Two qubits with YY coupling, and one mode with transverse coupling

With Pauli matrices X, Y, Z and an untruncated oscillator a, in units of a's quantum,
H = Z₁ + Z₂ − 0.5Y₁Y₂ + a†a + (0.8X₁ + 0.4X₂)(a + a†).
Bound the ground energy E from below, by sums of squares and by constraints on the ground state's moments.

Bounds are rounded outwards (lower ones down, upper ones up). Gaps and percentages come from the printed numbers, unless stated otherwise.

H is real and commutes with Z₁Z₂(−1)^(a†a). A Ritz state with up to 12 quanta gives E ≤ −2.42509412, which is S ≈ 0.364 below the uncoupled level at −2.06155. Dropping the square A†A with A = 0.8X₁ + 0.4X₂ + a leaves −0.8 + Z₁ + Z₂ − 0.64X₁X₂ − 0.5Y₁Y₂, so E ≥ −2.8049, a gap of 1.0 S.

Any other squares A†A may be dropped too, if what remains acts on the qubits alone. Letting A combine a, a† and qubit operators of the same symmetry gives −2.4585, closing 91% of that gap. Further terms in A, the best pair first, with the runners-up in brackets:
X₁X₂a and X₁X₂a†: −2.4283, 99% closed (in their place, the pair with Z₁a would reach about −2.4355 and that with Z₁Z₂a −2.4383).
Y₁Y₂a and Y₁Y₂a†: −2.42603, 99.8% closed (in their place, the pair with Z₁Z₂a would reach about −2.42603 and that with Z₁a −2.42612).

Pruned and rounded, such a certificate is H = R + Σ Qᵢⱼvᵢ†vⱼ, with Q positive semidefinite and given by its lower triangle:
v = (X₁, X₂, iY₂, X₁Z₂, iY₁Z₂, iZ₁Y₂, a, a†, X₁X₂a, X₁X₂a†),
Q = [0.471; 0.362, 0.471; −0.296, −0.238, 0.397; 0.238, 0.296, −0.083, 0.397; 0.012, −0.125, −0.114, −0.238, 0.244; −0.125, 0.012, 0.238, 0.114, −0.207, 0.244; 0.365, 0.175, −0.147, 0.068, 0.098, −0.122, 0.411; 0.035, 0.025, −0.147, −0.068, 0.098, −0.122, 0, 0.089; 0.175, 0.365, −0.068, 0.147, −0.122, 0.098, 0.071, 0, 0.411; 0.025, 0.035, 0.068, 0.147, −0.122, 0.098, 0, −0.071, 0, 0.089].
Expanding reproduces H's terms with oscillators, here up to adjoints:
X₁a: 0.365 + 0.035 + 0.365 + 0.035 = 0.8
X₂a: 0.175 + 0.025 + 0.175 + 0.025 = 0.4
a†a: 0.411 + 0.089 + 0.411 + 0.089 = 1
iY₂a: 0.147 − 0.147 + 0.147 − 0.147 = 0
X₁Z₂a: 0.068 − 0.068 + 0.068 − 0.068 = 0
iY₁Z₂a: −0.098 + 0.098 − 0.098 + 0.098 = 0
iZ₁Y₂a: 0.122 − 0.122 + 0.122 − 0.122 = 0
X₁X₂a†a: 2·0.071 − 2·0.071 = 0
What remains is R = −2.402 + 0.048(Z₁ + Z₂) − 0.002X₁X₂ + 0.048Z₁Z₂, whose lowest eigenvalue gives E ≥ −2.452. This short version closes 93% of the first gap.

Allowing every A that is linear in the oscillator is the same as minimizing ⟨H⟩ over moments of degree 2 with all ⟨A†A⟩ ≥ 0, and gives −2.425180. An eigenstate also has ⟨[H, O]⟩ = 0, which that optimum violates. Of the most violated cases, these four gain most, with shares from unrounded bounds:
[H, X₁Z₂a] = −0.8Z₂ − 0.4iX₁Y₂ − X₁Z₂a + 2iY₁Z₂a − 0.8i(X₁Y₂a² + X₁Y₂a†a) has the mean −0.0044. Imposed alone, it closes 9.8% of what is left.
[H, X₁X₂a²] = −0.8X₁a − 1.6X₂a − 2X₁X₂a² + 2i(X₁Y₂a² + Y₁X₂a²) has the mean 0.010. Imposed alone, it closes 7.8% of what is left.
[H, Z₁X₂a] = −0.4Z₁ − 0.8iY₁X₂ − Z₁X₂a + 2iZ₁Y₂a − 1.6i(Y₁X₂a² + Y₁X₂a†a) has the mean 0.0047. Imposed alone, it closes 7.1% of what is left.
[H, iY₂a] = −0.4Z₂ − 0.8iX₁Y₂ + 2X₂a − iY₂a − 0.8(Z₂a² + Z₂a†a) has the mean 0.0042. Imposed alone, it closes 2.1% of what is left.
A ground state has ⟨O†[H, O]⟩ ≥ 0 as well, since O cannot lower its energy. One case limits the fourth moment:
O = a²: ⟨1.6X₁a†²a + 0.8X₂a†²a + 2a†²a²⟩ ≤ 0.

In the table O runs over the products whose commutator fits the degree, and ⟨Oᵢ†[H, Oⱼ]⟩ is a positive matrix.
constraints | moments | lower bound | gap/S | time
degree 2: squares | 27 | −2.425180 | 2.4e-4 | 10 ms
and [H, O] | 27 | −2.425113 | 5.2e-5 | 10 ms
and O†[H, O] | 27 | −2.425108 | 3.8e-5 | 40 ms
degree 4: squares alone | 65 | −2.425179 | 2.3e-4 | 30 ms
and O†[H, O] for O = a² | 65 | −2.425105 | 3.0e-5 | 30 ms
and [H, O] | 65 | −2.4250981 | 1.1e-5 | 30 ms
and O†[H, O] | 65 | −2.42509429* | 4.7e-7 | 0.1 s
*Proved, but the solver was too inaccurate to tell whether these constraints give more.
Squares of degree 4 alone gain nothing beyond numerical accuracy, as their quartic terms cannot cancel. The solver's residuals are bounded with the ground state's ‖aᵏψ‖ ≤ 1.2ᵏ, which follows from taking those powers for O. Maximizing ⟨H⟩ under the last row's constraints gives E ≤ −2.4250939 with no trial state.

With ⟨H⟩ held below the Ritz bound, the sixth row encloses these moments of the equal mixture of ground states:
moment | first row's optimum (uncertified) | proved
⟨Z₁⟩ | −0.739 | [−0.7389, −0.7388]
⟨Z₂⟩ | −0.880 | [−0.8804, −0.8803]
⟨Y₁Y₂⟩ | 0.164 | [0.1639, 0.1640]
⟨X₁a⟩ | −0.522 | [−0.5214, −0.5212]
⟨X₂a⟩ | −0.370 | [−0.3690, −0.3689]
⟨a²⟩ | 0.565 | [0.5645, 0.5647]
⟨a†a⟩ | 0.406 | [0.4051, 0.4053]